Weighted clusters for the spin-1/2 J–Q model on the frustrated bilayer triangular lattice, J = (0.2, 1, 1), Q = 1

Spins 1/2 sit on the infinite frustrated bilayer triangular lattice. Its 2D cell has two sites (A1, A2), and A1(1,0) is A1 shifted by (1,0) cells. Each cell's 13 bonds form three symmetry classes:
class 1, J₁ = 0.2: A1–A1(1,0), A1–A1(0,1), A1–A1(1,−1), A2–A2(1,0), A2–A2(0,1), A2–A2(1,−1) (in a layer, making separate nets)
class 2, J₂ = 1: A1–A2 (rungs, making dimers)
class 3, J₃ = 1: A1–A2(1,0), A1–A2(−1,0), A1–A2(0,1), A1–A2(0,−1), A1–A2(1,−1), A1–A2(−1,1) (diagonals between the layers, making a connected net)
H = Σ J Sᵢ·Sⱼ − Q Σ R counts each bond once, with Q = 1 and ħ = 1. Each cell has a term R on the rings A1–A2(−1,1)–A1(0,1)–A2(1,0), A1–A2(0,−1)–A1(1,−2)–A2(1,−1), A1–A2(0,−1)–A1(1,−1)–A2(1,0), A1–A2(0,1)–A1(1,0)–A2(1,−1), A1–A2(0,1)–A1(1,1)–A2(1,0) and A1–A2(1,−1)–A1(2,−1)–A2(1,0). On a ring 1–2–3–4, R = Π₁₂Π₃₄ + Π₁₄Π₂₃, with the singlet projector Πᵢⱼ = 1/4 − Sᵢ·Sⱼ. Bound the ground-state energy per site, e.

Bounds are rounded outwards (lower ones down, upper ones up). Gaps and percentages come from the printed numbers.

Let c₁, c₂, c₃ be the means of ⟨S·S⟩ over each class and r that of ⟨R⟩ over the rings. Then e = 0.6 c₁ + 0.5 c₂ + 3c₃ − 3r. One bond has S·S = −3/4, 1/4 at total spin 0, 1, with levels −0.15, 0.05 in class 1; −0.75, 0.25 in classes 2 and 3. R lies between 0 and 3/2. Term by term, e ≥ −3 × 0.15 − (7/2) × 0.75 − 3 × 1.5 = −7.5750.

Any state bounds e from above. These repeat a unit along the given cell vectors, perhaps with commuting or disjoint gates on top, so that interval arithmetic can evaluate them on the infinite lattice.
optimized unit | repeated by | e ≤
two unentangled spins | (1,0) (0,1) | −2.225 + 10⁻⁶
one 16-site cluster | (3,−2) (1,2) | −2.5487
one 16-site cluster joined by four 4-site gates | (2,0) (2,−4) | −2.6833

For Anderson's cluster bound, spread one cell's total couplings, 1.2 for c₁, 1 for c₂, 6 for c₃ and −6 for r, over the matching terms in a cluster, to make an operator W. Averaged over its symmetry copies, ⟨W⟩ = 2e in the ground state, so e ≥ λ/2 for its lowest eigenvalue λ. The weights can be tuned, and other terms added with weights that cancel over equivalent places, since neither changes that average. These are six of 50 clusters tried with tuned weights, each the best trade-off of bound and simplicity in its size range, except IV, picked as a weaker contrast:
I, a 5-site simplex with two of its 19 neighbours: A1, A2, A1(1,0), A2(1,0), A2(0,1), A1(1,1), A1(−1,1)
II, a triangle with six of its 17 neighbours: A1, A2, A2(1,0), A2(0,1), A2(1,−1), A1(0,1), A1(1,−1), A2(0,−1), A2(−1,1)
III, A1 with ten of its 13 neighbours: A1, A1(−1,0), A2, A2(−1,0), A1(0,−1), A1(−1,1), A2(0,−1), A2(−1,1), A1(1,0), A1(0,1), A1(1,−1)
IV, a 6-site simplex with six of its 18 neighbours: A1, A2, A1(1,0), A1(0,1), A2(1,0), A2(0,1), A1(1,1), A1(1,−1), A1(−1,1), A2(1,1), A2(1,−1), A2(−1,1)
V, A1 with twelve of its 13 neighbours: A1, A1(−1,0), A2, A2(−1,0), A1(0,−1), A1(−1,1), A2(0,−1), A2(−1,1), A1(1,0), A1(0,1), A1(1,−1), A2(0,1), A2(1,−1)
VI, A1 with its 13 neighbours and two further sites: A1, A1(−1,0), A2, A2(−1,0), A1(0,−1), A1(−1,1), A2(0,−1), A2(−1,1), A1(1,0), A1(0,1), A1(1,−1), A2(0,1), A2(1,−1), A2(1,0), A1(1,−2), A1(−1,2)

The table has certified lower bounds on e, with the number of free weights in brackets. The gap is from a row's best bound to the best trial state's energy, relative to 2.3083, that state's depth below the infinite-temperature energy −0.375.
cluster | sites | bonds by class | equal weights | tuned weights | added pair terms | added four-site terms | gap | seconds
I | 7 | 6+2+8 | −4.5901 | −3.8237 (6) | none free | −3.7813 (17) | 48% | 0.1
II | 9 | 11+3+11 | −4.2584 | −3.4856 (12) | −3.4665 (15) | −3.3610 (103) | 29% | 2
III | 11 | 17+4+15 | −4.0047 | −3.1945 (21) | −3.1864 (29) | not run | 22% | 2
IV | 12 | 18+6+18 | −3.7286 | −3.5763 (3) | none free | −3.5685 (27) | 38% | 1
V | 13 | 21+6+21 | −3.7854 | −3.1351 (30) | −3.1311 (44) | not run | 19% | 13
VI | 16 | 28+7+28 | −3.4651 | −3.0841 (21) | −3.0503 (34) | not run | 16% | 47
On VI, tuned weights close 49% of the gap from −3.4651 and added pair terms 4.3%. The 11 sites of III beat the 12 of IV by 0.3821.

Number the sites of II from 1 to 9. Each row's terms share its weight evenly.
for | terms | equal weight | mean in a ground state of that W | tuned weight
c₁ | 1–6, 1–7 | 12/55 | 0.162 | −1.726
c₁ | 2–3 | 6/55 | 0.176 | −0.068
c₁ | 2–4, 2–5 | 12/55 | 0.137 | 0.544
c₁ | 2–8, 2–9 | 12/55 | 0.163 | 0.403
c₁ | 3–4, 3–5 | 12/55 | 0.057 | −0.068
c₁ | 4–9, 5–8 | 12/55 | 0.164 | 2.115
c₂ | 1–2 | 1/3 | −0.096 | 1.397
c₂ | 4–6, 5–7 | 2/3 | −0.085 | −0.397
c₃ | 1–3 | 6/11 | −0.370 | 0.169
c₃ | 1–4, 1–5 | 12/11 | −0.117 | 9.082
c₃ | 1–8, 1–9 | 12/11 | −0.387 | 5.109
c₃ | 2–6, 2–7 | 12/11 | −0.395 | −0.038
c₃ | 3–6, 3–7 | 12/11 | −0.392 | −4.13
c₃ | 6–9, 7–8 | 12/11 | −0.370 | −4.192
r | 1–8–7–3, 1–9–6–3 | −4 | 1.081 | −5.951
r | 6–2–7–3 | −2 | 1.129 | −0.049
Equal weights let c₃ be −0.395 on 2–6 but −0.117 on the equivalent 1–4. Tuning gives these two terms the weights −0.019 and 4.5, and both means become −0.310 in a mixture of the tuned W's lowest states. For total Sᶻ = 1/2, 3/2, 5/2, 7/2, 9/2, W's lowest levels are −6.9711, −6.9711, −6.9710, −6.9709, 2.0500. With these rounded weights, interval Cholesky factorization proves W ≥ −6.9711, so e ≥ −3.4856.

That optimum still tells apart operators that the lattice makes equivalent. Added terms equalize the set below.
added terms | mean beforehand | weight
S·S on 3–8, 3–9 | 0.195 | −0.087
S·S on 4–5 | 0.244 | 0.973
S·S on 6–7 | 0.181 | −0.306
S·S on 8–9 | 0.184 | −0.58
The 16 earlier weights are now −1.689, 0.256, 0.605, −0.095, −0.087, 2.21, 1.298, −0.298, 0.05, 9.3, 4.849, −0.12, −4.005, −4.074, −5.878, −0.122. With this rounding, W ≥ −6.9334, so e ≥ −3.4667, a gain of 0.0189. The table's −3.4665 comes from a separate certificate, with the weights tuned to seven decimals.

The best lower bound is the table's entry for VI with added pair terms, whose certificate isn't printed. So −3.0503 ≤ e ≤ −2.6833, which is 0.4583 to 0.8253 below the unentangled state's −2.225. Diagonalizing 20 sites with periods (4,−2) (1,2) gives an uncertified −2.9910.
uncertified mean | optimum of cluster VI | best trial state | difference × coefficient in e
c₁ | 0.2046 | 0.2071 | 0.0015
c₂ | −0.2074 | −0.2213 | −0.0070
c₃ | −0.3117 | −0.2889 | 0.0684
r | 0.7114 | 0.6101 | 0.3039
The last column adds up to 0.3668, which differs from cluster VI's gap of 0.3670 owing to rounding.

Retuning cluster V, without added terms, at other values of Q gives these bounds, beside its uncertified means:
Q | e ≥ | c₁ | c₂ | c₃ | r
0.25 | −1.4939 | 0.24 | −0.27 | −0.32 | 0.71
0.5 | −2.0314 | 0.23 | −0.24 | −0.32 | 0.73
0.75 | −2.5803 | 0.22 | −0.22 | −0.31 | 0.74
1.25 | −3.6930 | 0.20 | −0.19 | −0.31 | 0.75
1.5 | −4.2528 | 0.19 | −0.18 | −0.31 | 0.75
2 | −5.3756 | 0.18 | −0.17 | −0.30 | 0.75
Used as a trial state at another Q, the original ground state has energy e + (−3r)(Q − 1), which can't be below that row's bound. Since e ≤ −2.6833, Q = 2 gives r ≤ (−5.3756 + 2.6833)/(−3) ≤ 0.898 and Q = 0.25 gives r ≥ (−1.4939 + 2.6833)/2.25 ≥ 0.528.